# What squares of pair operators can't prove: three C–O π bonds of Co(CO)₄⁻

Co(CO)₄⁻, tetrahedral at the metal. Bond lengths in Å: C2–O3, C6–O7 1.15. We keep 6 electrons in 6 localized RHF/6-31G orbitals, and freeze the other 78. Filled in the mean field: 1 = π(C2–O3), 2 = π(C6–O7), 3 = π′(C6–O7). Empty: 4 = π*(C2–O3), 5 = π*(C6–O7), 6 = π*′(C6–O7).

H = Σ h_pq E_pq + ½ Σ (pq|rs) (E_pq E_rs − δ_qr E_ps), where E_pq = a†_p↑ a_q↑ + a†_p↓ a_q↓. It is defined by these rounded integrals, in units of 5 millihartree, with h_pq = h_qp and (pq|rs) = (qp|rs) = (rs|pq). Any others are zero.
h11 = −316, h22 = −498, h33 = −498, h44 = −211, h55 = −325, h66 = −324, h14 = 14, h15 = 2, h16 = −1, h24 = −1, h25 = 60, h34 = 1, h36 = 60, h45 = 8, h46 = −5
(11|11) = 129, (11|22) = 24, (11|33) = 24, (11|44) = 94, (11|55) = 30, (11|66) = 29, (22|22) = 129, (22|33) = 118, (22|44) = 30, (22|55) = 94, (22|66) = 88, (33|33) = 129, (33|44) = 30, (33|55) = 88, (33|66) = 94, (44|44) = 102, (44|55) = 42, (44|66) = 41, (55|55) = 102, (55|66) = 94, (66|66) = 102
(14|14) = 24, (23|23) = 6, (25|25) = 24, (26|26) = 2, (35|35) = 2, (36|36) = 24, (45|45) = 1, (46|46) = 1, (56|56) = 4
(11|14) = −25, (11|15) = 1, (11|16) = −1, (11|24) = −1, (11|25) = 3, (11|34) = 1, (11|36) = 3, (11|45) = −2, (11|46) = 1, (22|14) = 3, (22|15) = −1, (22|24) = 1, (22|25) = −25, (22|34) = −1, (22|36) = −21, (22|45) = −2, (22|46) = 1, (33|14) = 3, (33|15) = −1, (33|16) = 1, (33|24) = 1, (33|25) = −21, (33|34) = −1, (33|36) = −25, (33|45) = −2, (33|46) = 1, (44|14) = 5, (44|24) = −1, (44|25) = 5, (44|36) = 5, (55|14) = 5, (55|15) = −1, (55|25) = 5, (55|36) = 4, (66|14) = 5, (66|15) = −1, (66|25) = 4, (66|36) = 5
(14|15) = −1, (14|25) = 1, (14|36) = 1, (23|26) = −2, (23|35) = −2, (23|56) = 3, (24|25) = −1, (24|36) = −1, (25|36) = 20, (26|35) = 2, (26|56) = 1, (35|56) = 1

Proved bounds are rounded outwards, and gaps and percentages come from the printed numbers. Means, estimates and other approximate numbers below are rounded one at a time, so a list of them can miss its exact total in the last digit, and one that shows as zero may just be small.

A lower bound L on the lowest energy E of 6 electrons is proved by writing H − L as a sum of squares |A|² = A†A, plus terms that vanish for 6 electrons. Suppose that each A is a linear combination of annihilators and products of two annihilators, or is the adjoint of one. These are the D and Q conditions on the two-electron density matrix. How high can L be? It can't exceed the mean of H under any linear rule for taking means that gives 1 the mean 1, those vanishing terms the mean 0, and each such square a nonnegative mean, even if no state has those means. The aim is to build such a rule by hand, with as low an energy as possible, and then to find a square of another type that rules it out.

## How pairs couple

The mean-field determinant Φ = |222000⟩ has the energy −2·316 − 2·498 − 2·498 + 129 + 129 + 129 + 4·24 + 4·24 + 4·118 − 2·6 = −1585. Let P_pp = a_p↓ a_p↑ and P_pq = a_q↓ a_p↑ + a_p↓ a_q↑ remove singlet pairs, and let R_pq = (√2 a_q↑ a_p↑, a_q↓ a_p↑ + a_q↑ a_p↓, √2 a_q↓ a_p↓) remove a triplet pair. Write P12 for P_pq with p = 1 and q = 2, and so on. Each of these operators with p ≠ q is √2 times a normalized one.

H moves a normalized pair from the filled orbitals i, j to the empty orbitals a, b with the amplitude (ia|jb) + (ib|ja) for a singlet and (ia|jb) − (ib|ja) for a triplet, except that each doubly occupied orbital brings a factor 1/√2. Where that factor occurs once, we use 0.7, which keeps the numbers rational and just shrinks that excitation by 1%.

| singlet from | to 44 | to 45 | to 46 | to 55 | to 56 | to 66 |
| --- | --- | --- | --- | --- | --- | --- |
| 11 | 24 | −1.4 | 0 | 0 | 0 | 0 |
| 12 | 0 | 1 | 0 | 0 | 0 | 0 |
| 13 | 0 | 0 | 1 | 0 | 0 | 0 |
| 22 | 0 | −1.4 | 0 | 24 | 0 | 2 |
| 23 | 0 | 0 | −1 | 0 | 22 | 0 |
| 33 | 0 | 0 | 0 | 2 | 0 | 24 |

| triplet from | to 45 | to 46 | to 56 |
| --- | --- | --- | --- |
| 12 | 1 | 0 | 0 |
| 13 | 0 | 1 | 0 |
| 23 | 0 | −1 | 18 |

## A density matrix that no state has

In a real state, each excitation with the amplitude t has to be paid for with a probability t² of being excited. But pair operators can't tell whether several excitations share the same probability. Choose some filled orbitals and as many empty ones, and let Ω be Φ with all the electrons of the first moved into the second. Match the pairs in the first set one-to-one with those in the second, singlets with singlets and triplets with triplets, and let χ be the sum of those pair excitations of Φ, each with the sign that lowers the energy. Then take means with
ρ = (|Φ⟩⟨Φ| + t |χ⟩⟨Φ| + t |Φ⟩⟨χ| + t² |Ω⟩⟨Ω|)/(1 + t²).
With two or more orbitals in each set, this isn't a positive operator. But if A removes two electrons, with the vectors of coefficients x on the chosen filled pairs and y on the chosen empty ones, then |AΦ| ≥ |x|, |AΩ| ≥ |y| and |⟨Aχ|AΦ⟩| ≤ |x||y|. So the mean of |A|² is at least (|x| − t|y|)²/(1 + t²) ≥ 0. The same holds if A adds two, with x and y exchanged, and operators that add or remove one electron don't see χ at all. With v = −⟨χ|H|Φ⟩, which is the sum of the sizes of the matched amplitudes with each triplet counted three times, and Δ for the energy of Ω above Φ, the mean of H lies (2tv − t²Δ)/(1 + t²) below that in Φ. The best t makes this √(Δ²/4 + v²) − Δ/2. Of the choices that empty just one orbital, the table has only the main ones.

| emptied | filled | v for the best matching | Δ | lowering |
| --- | --- | --- | --- | --- |
| 1 | 4 | 24 | 231 | 2.47 |
| 2 | 5 | 24 | 231 | 2.47 |
| 3 | 6 | 24 | 229 | 2.49 |
| 12 | 45 | 24 + 1 + 24 + 3·1 = 52 | 484 | 5.52 |
| 12 | 46 | 24 + 2 = 26 | 462 | 1.46 |
| 12 | 56 | 24 | 668 | 0.86 |
| 13 | 45 | 24 + 2 = 26 | 464 | 1.45 |
| 13 | 46 | 24 + 1 + 24 + 3·1 = 52 | 482 | 5.55 |
| 13 | 56 | 24 | 668 | 0.86 |
| 23 | 45 | 24 | 828 | 0.70 |
| 23 | 46 | 1 + 24 + 3·1 = 28 | 822 | 0.95 |
| 23 | 56 | 24 + 22 + 24 + 3·18 = 124 | 592 | 24.92 |
| 123 | 456 | 24 + 1 + 1 + 24 + 22 + 24 + 3·1 + 3·1 + 3·18 = 156 | 867 | 27.21 |

The best choice has Ω = |000222⟩ and
χ = (−P44†P11 − 0.5 P45†P12 − 0.5 P46†P13 − P55†P22 − 0.5 P56†P23 − P66†P33 − 0.5 R45†·R12 − 0.5 R46†·R13 − 0.5 R56†·R23) Φ.
The best t is the unrounded lowering divided by v, so take t = 0.17. The mean of H is then −1585 − 27.9837/1.0289 ≤ −1612.19, and no proof from these squares can give a higher L.

For comparison, diagonalizing gives E ≈ −1597.36, and solving the semidefinite program shows that the best such proof gives L ≈ −1620.79 (both computed, not proved). So the true correlation energy is about 12.36, these squares allow 35.79, and ρ accounts for 63% of the difference.

## Looking for a square that it makes negative

The flaw in ρ is that one rare event, Ω, supports many excitations at once. An operator that undoes one electron's excitation can see that, because it meets every pair excitation that this electron is part of. So try squares of A + Σ c B, where A is E_ia, or the spin vector S_ia = ½ a_i† σ a_a with σ the Pauli matrices, and each B is an excitation E_bj or S_bj. Here i and j are among the orbitals that Ω empties, and a and b among those that it fills. Leaving out the factor 1/(1 + t²), the mean of |E_ia|² is 2t², from Ω, that of |E_bj|² is 2, from Φ, and that of E_ia†E_bj is t m, where m = ⟨χ|E_ai E_bj|Φ⟩. Different B have no cross terms. The best coefficients are therefore c = −t m/2, and leave (2 − Σ m²/2) t². For spin vectors, with m = ⟨χ|S_ai·S_bj|Φ⟩, each 2 becomes 1.5.

| A | m | lowest mean, divided by t² |
| --- | --- | --- |
| E14 | −2 with E41, −4 with E52, −4 with E63 | −16.00 |
| E25 | −4 with E41, −2 with E52, −4 with E63 | −16.00 |
| E36 | −4 with E41, −4 with E52, −2 with E63 | −16.00 |

The lowest mean is exactly zero for the other choices of A, which are E15, E16, E24, E26, E34, E35, S14, S15, S16, S24, S25, S26, S34, S35 and S36.

So ρ fails the G condition. Take the square |E14 + 0.17 E41 + 0.34 E52 + 0.34 E63|². Its values in Φ, between Φ and χ, and in Ω are 0.5202, −3.06 and 2, so its mean is
(0.5202 − 6.12 t + 2 t²)/(1 + t²) ≈ −0.45.
A square can't have a negative mean in any state, so no state, pure or mixed, has the one- and two-electron density matrices of ρ.

## What such squares add to the proof

A square can raise L only if it is negative under every rule that reaches L, and it stays useful in a tight proof only if it is nearly zero in the true ground state. These can pull apart, so beside each of the most negative ones, up to five in all, try the same operators with the coefficients that make it smallest in the ground state. The last column is the rise in the best L when that one square is allowed too (computed, not proved).

| operator to square | mean with ρ | mean in the ground state | rise in L |
| --- | --- | --- | --- |
| E14 + 0.17 E41 + 0.34 E52 + 0.34 E63 | −0.449 | 0.466 | 0.31 |
| E14 + 0.11 E41 + 0.01 E52 + 0.01 E63 | −0.019 | 0.001 | 0.00 |
| E25 + 0.34 E41 + 0.17 E52 + 0.34 E63 | −0.449 | 0.336 | 1.25 |
| E25 + 0.01 E41 + 0.09 E52 + 0.13 E63 | −0.140 | 0.010 | 1.63 |
| E36 + 0.34 E41 + 0.34 E52 + 0.17 E63 | −0.449 | 0.335 | 1.24 |
| E36 + 0.01 E41 + 0.13 E52 + 0.09 E63 | −0.140 | 0.010 | 1.63 |

## Result

It is proved that squares of pair operators alone can't give a bound above −1612.19 for this Hamiltonian, which is about 74 millihartree below the computed E. With all the squares in the last table they would give about −1616.73, and with every square of a one-electron operator (the full G condition) about −1597.54.

# The same method for two C–N σ bonds and one N–H σ bond of pyrrolidine with its N–H12 bond stretched to 1.90 Å

Pyrrolidine (C₄H₉N, SMILES C1CCNC1, with its heavy atoms numbered from the left), with its N–H12 bond stretched from 1.02 to 1.90 Å. Bond lengths in Å: C3–N, N–C5 1.45. We keep 6 electrons in 6 delocalized RHF/6-31G orbitals, named by their main parts, and freeze the other 34. Filled in the mean field: 1 = σ(C3–N) + σ(N–C5), 2 = σ(C3–N) − σ(N–C5), 3 = σ(N–H12). Empty: 4 = σ*(N–H12), 5 = σ*(C3–N) − σ*(N–C5), 6 = σ*(C3–N) + σ*(N–C5). Only the repulsion integrals that round to at least 20 millihartree in size are kept, and the mean field of the others is included in h.

H = Σ h_pq E_pq + ½ Σ (pq|rs) (E_pq E_rs − δ_qr E_ps), where E_pq = a†_p↑ a_q↑ + a†_p↓ a_q↓. It is defined by these rounded integrals, in units of 10 millihartree, with h_pq = h_qp and (pq|rs) = (qp|rs) = (rs|pq). Any others are zero.
h11 = −354, h22 = −300, h33 = −233, h44 = −232, h55 = −213, h66 = −216, h13 = 3, h14 = −13, h15 = 45, h26 = 38, h34 = −58, h35 = −10, h45 = −3
(11|11) = 70, (11|22) = 59, (11|33) = 40, (11|44) = 45, (11|55) = 59, (11|66) = 56, (22|22) = 57, (22|33) = 37, (22|44) = 41, (22|55) = 52, (22|66) = 55, (33|33) = 46, (33|44) = 47, (33|55) = 34, (33|66) = 36, (44|44) = 53, (44|55) = 39, (44|66) = 42, (55|55) = 55, (55|66) = 52, (66|66) = 57
(12|12) = 13, (13|13) = 4, (14|14) = 4, (15|15) = 12, (16|16) = 5, (25|25) = 7, (26|26) = 14, (34|34) = 18, (35|35) = 2, (45|45) = 2, (46|46) = 2, (56|56) = 11
(11|13) = −2, (11|14) = 3, (11|15) = −14, (11|26) = −8, (11|34) = 16, (11|35) = 3, (22|13) = −2, (22|14) = 2, (22|15) = −7, (22|26) = −8, (22|34) = 14, (22|35) = 2, (33|13) = 3, (33|14) = 3, (33|15) = −6, (33|26) = −8, (33|45) = 2, (44|13) = 3, (44|14) = 5, (44|15) = −9, (44|26) = −11, (44|34) = 3, (44|35) = 2, (44|45) = 2, (55|13) = −4, (55|15) = −8, (55|26) = −3, (55|34) = 13, (55|35) = 3, (66|13) = −2, (66|14) = 2, (66|15) = −7, (66|26) = −9, (66|34) = 15, (66|35) = 2
(12|25) = 5, (12|36) = −2, (12|46) = −3, (12|56) = 10, (13|14) = 4, (13|26) = −2, (13|45) = −2, (14|15) = −2, (14|26) = −3, (14|34) = 2, (14|45) = −2, (15|26) = 9, (15|34) = −6, (15|35) = −3, (15|45) = −2, (16|25) = 5, (16|56) = 3, (23|56) = −2, (25|36) = −2, (25|56) = 6, (26|34) = −6, (26|35) = −3, (26|45) = −2, (34|35) = 3, (35|45) = 2, (36|56) = −2, (46|56) = −2

A lower bound L on the lowest energy E of 6 electrons is proved by writing H − L as a sum of squares |A|² = A†A, plus terms that vanish for 6 electrons. Suppose that each A is a linear combination of annihilators and products of two annihilators, or is the adjoint of one.

## How pairs couple

The mean-field determinant Φ = |222000⟩ has the energy −2·354 − 2·300 − 2·233 + 70 + 57 + 46 + 4·59 + 4·40 + 4·37 − 2·13 − 2·4 = −1091.

| singlet from | to 44 | to 45 | to 46 | to 55 | to 56 | to 66 |
| --- | --- | --- | --- | --- | --- | --- |
| 11 | 4 | −2.8 | 0 | 12 | 0 | 5 |
| 12 | 0 | 0 | −3 | 0 | 14 | 0 |
| 13 | 2.8 | −6 | 0 | −4.2 | 0 | 0 |
| 22 | 0 | 0 | 0 | 7 | 0 | 14 |
| 23 | 0 | 0 | −6 | 0 | −5 | 0 |
| 33 | 18 | 4.2 | 0 | 2 | 0 | 0 |

| triplet from | to 45 | to 46 | to 56 |
| --- | --- | --- | --- |
| 12 | 0 | −3 | 4 |
| 13 | 6 | 0 | 0 |
| 23 | 0 | 6 | 1 |

## A density matrix that no state has

Of the choices that empty just one orbital, the table has only the main ones.

| emptied | filled | v for the best matching | Δ | lowering |
| --- | --- | --- | --- | --- |
| 3 | 4 | 18 | 45 | 6.31 |
| 12 | 45 | 12 | 325 | 0.44 |
| 12 | 46 | 4 + 3 + 14 + 3·3 = 30 | 345 | 2.59 |
| 12 | 56 | 12 + 14 + 14 + 3·4 = 52 | 387 | 6.87 |
| 13 | 45 | 12 + 6 + 18 + 3·6 = 54 | 276 | 10.19 |
| 13 | 46 | 5 + 18 = 23 | 282 | 1.86 |
| 13 | 56 | 12 | 374 | 0.38 |
| 23 | 45 | 7 + 18 = 25 | 207 | 2.98 |
| 23 | 46 | 14 + 6 + 18 + 3·6 = 56 | 217 | 13.60 |
| 23 | 56 | 14 + 5 + 2 + 3·1 = 24 | 319 | 1.80 |
| 123 | 456 | 12 + 14 + 6 + 14 + 6 + 18 + 3·4 + 3·6 + 3·6 = 118 | 436 | 29.89 |

The best choice has Ω = |000222⟩ and
χ = (−P55†P11 − 0.5 P56†P12 + 0.5 P45†P13 − P66†P22 + 0.5 P46†P23 − P44†P33 − 0.5 R56†·R12 − 0.5 R45†·R13 − 0.5 R46†·R23) Φ.
The best t is the unrounded lowering divided by v, so take t = 0.25. The mean of H is then −1091 − 31.75/1.0625 ≤ −1120.88, and no proof from these squares can give a higher L.

For comparison, diagonalizing gives E ≈ −1102.50, and solving the semidefinite program shows that the best such proof gives L ≈ −1127.91 (both computed, not proved). So the true correlation energy is about 11.50, these squares allow 36.91, and ρ accounts for 72% of the difference.

## Looking for a square that it makes negative

| A | m | lowest mean, divided by t² |
| --- | --- | --- |
| E15 | −2 with E51, −4 with E62, 4 with E43 | −16.00 |
| E26 | −4 with E51, −2 with E62, 4 with E43 | −16.00 |
| E34 | 4 with E51, 4 with E62, −2 with E43 | −16.00 |

The lowest mean is exactly zero for the other choices of A, which are E14, E16, E24, E25, E35, E36, S14, S15, S16, S24, S25, S26, S34, S35 and S36.

So ρ fails the G condition. Take the square |E15 + 0.25 E51 + 0.5 E62 − 0.5 E43|². Its values in Φ, between Φ and χ, and in Ω are 1.125, −4.5 and 2, so its mean is
(1.125 − 9 t + 2 t²)/(1 + t²) ≈ −0.94.
A square can't have a negative mean in any state, so no state, pure or mixed, has the one- and two-electron density matrices of ρ.

## What such squares add to the proof

The last column is the rise in the best L when that one square is allowed too (computed, not proved).

| operator to square | mean with ρ | mean in the ground state | rise in L |
| --- | --- | --- | --- |
| E15 + 0.25 E51 + 0.5 E62 − 0.5 E43 | −0.941 | 0.876 | 3.06 |
| E15 + 0.05 E51 + 0.05 E62 − 0.04 E43 | −0.086 | 0.001 | 0.14 |
| E26 + 0.5 E51 + 0.25 E62 − 0.5 E43 | −0.941 | 0.852 | 3.74 |
| E26 + 0.05 E51 + 0.07 E62 − 0.05 E43 | −0.118 | 0.007 | 1.42 |
| E34 − 0.5 E51 − 0.5 E62 + 0.25 E43 | −0.941 | 0.881 | 2.56 |
| E34 − 0.04 E51 − 0.04 E62 + 0.32 E43 | −0.135 | 0.023 | 0.00 |

## Result

It is proved that squares of pair operators alone can't give a bound above −1120.88 for this Hamiltonian, which is about 184 millihartree below the computed E. With all the squares in the last table they would give about −1122.72, and with every square of a one-electron operator (the full G condition) about −1103.27.